Frustrating spins 5/2 on a triangulated polyhedron with 6 vertices

All 6 sites have spin s = 5/2. H = Σ J Sᵢ·Sⱼ over 12 bonds:
J = 1 on 1–2, 1–3, 1–6, 3–5, 4–5, 5–6
J = x on 2–3, 2–4, 2–6, 3–4, 3–6, 4–6
As x rises from 0, bound the first point x* at which the ground state's total spin changes.

Bounds are rounded outwards (lower ones down, upper ones up), and the intercepts and slopes of the states' lines are rounded up. Percentages come from the printed bounds.

Write H = A + xB. For x ≤ 0, Lieb–Mattis applies to the sublattices {1,5} and {2,3,4,6}, of spins 2×5/2 = 5 and 4×5/2 = 10, so S = 5. Let E be the lowest energy with S = 5, and F that of the other 15 sectors. Certified diagonalization (0.4 s) gives, at x = 0:
S | multiplets | energy ≥ | slope ⟨B⟩ ≤
1 | 315 | −34.422 | 1.878
2 | 475 | −36.517 | 8.750
3 | 575 | −38.493 | 16.794
4 | 609 | −40.373 | 26.036
5 | 581 | −42.168 | 36.484
6 | 505 | −37.793 | 36.331
7 | 405 | −32.675 | 36.142
8 | 300 | −26.799 | 35.953
The 8 sectors left out have energy ≥ −32.165.

Split B into solvable pieces, with S(…) summing spins:
  0.5 S(2,3,4,6)² ≥ 0
Subtract the squares' s(s+1) terms, 2×8.75 = 17.5. So B ≥ −17.5. By Weyl, F ≥ −40.373 − 17.5x while E's state at x = 0 gives E ≤ −42.167 + 36.484x, so x* ≥ 1.794/53.984 ≥ 0.0332.

E and F are concave, so they lie above their chords and below their states' lines ⟨A⟩ + x⟨B⟩. The spin holds while one of E's lines is under F's chords, and has changed once one of F's lines is under E's chords. A coarse scan first finds the spin changed at x = 0.5, so start there.
x = 0.5: E ≥ −24.795 with line −37.955 + 26.322x, and F ≥ −34.35 (S = 0) with line −31.84 − 5.017x.
  −42.167 + 36.484x minus F's chord is −1.794 at 0 and 10.425 at 0.5, so x* ≥ 0.5×1.794/12.219 ≥ 0.073.
  S = 4's line from x = 0, −40.372 + 26.036x, minus E's chord is 1.796 at 0 and −2.559 at 0.5, so x* ≤ 0.5×1.796/4.355 ≤ 0.21.
x = 0.1: E ≥ −38.533 with line −42.152 + 36.202x, and F ≥ −37.786 (S = 4) with line −40.354 + 25.689x.
  [0, 0.1] is safe: at worst, at 0.1, −38.531 < −37.786.
  −42.152 + 36.202x minus F's chord is −0.7458 at 0.1 and 10.299 at 0.5, so x* ≥ 0.1 + 0.4×0.7458/11.0448 ≥ 0.127.
  −40.354 + 25.689x minus E's chord is 0.7479 at 0.1 and −2.7145 at 0.5, so x* ≤ 0.1 + 0.4×0.7479/3.4624 ≤ 0.187.
x = 0.2: E ≥ −34.933 with line −42.087 + 35.773x, and F ≥ −35.24 (S = 4) with line −40.278 + 25.196x.
  −42.087 + 35.773x minus F's chord is −0.7237 at 0.1 and 0.3076 at 0.2, so x* ≥ 0.1 + 0.1×0.7237/1.0313 ≥ 0.1701.
  −40.278 + 25.196x minus E's chord is 0.7746 at 0.1 and −0.3058 at 0.2, so x* ≤ 0.1 + 0.1×0.7746/1.0804 ≤ 0.1717.
x = 0.171: E ≥ −35.9721 with line −42.1139 + 35.9178x, and F ≥ −35.9727 (S = 4) with line −40.3089 + 25.3584x.
  −42.1139 + 35.9178x minus F's chord is −0.73612 at 0.1 and 0.0007438 at 0.171, so x* ≥ 0.1 + 0.071×0.73612/0.7368638 ≥ 0.1709.
  −40.3089 + 25.3584x minus E's chord is 0.75994 at 0.1 and −0.0005136 at 0.171, so x* ≤ 0.1 + 0.071×0.75994/0.7604536 ≤ 0.1710.

So 0.1709 ≤ x* ≤ 0.1710. The width is 0.059% of the lower end, and Weyl's bound reached 19% of that end. To first order in x, S = 4 would cross at (−40.373 + 42.168)/(36.484 − 26.036) ≈ 0.172. Classical spins start to cant near 0.167. Further diagonalization finds a ground state with S = 4 at x = 0.172; S = 0 at x = 0.5; S = 1 at x = 1; S = 2 at x = 1.5 and 2; S = 3 at x = 3; S = 4 at x = 5; S = 0 at x = 10.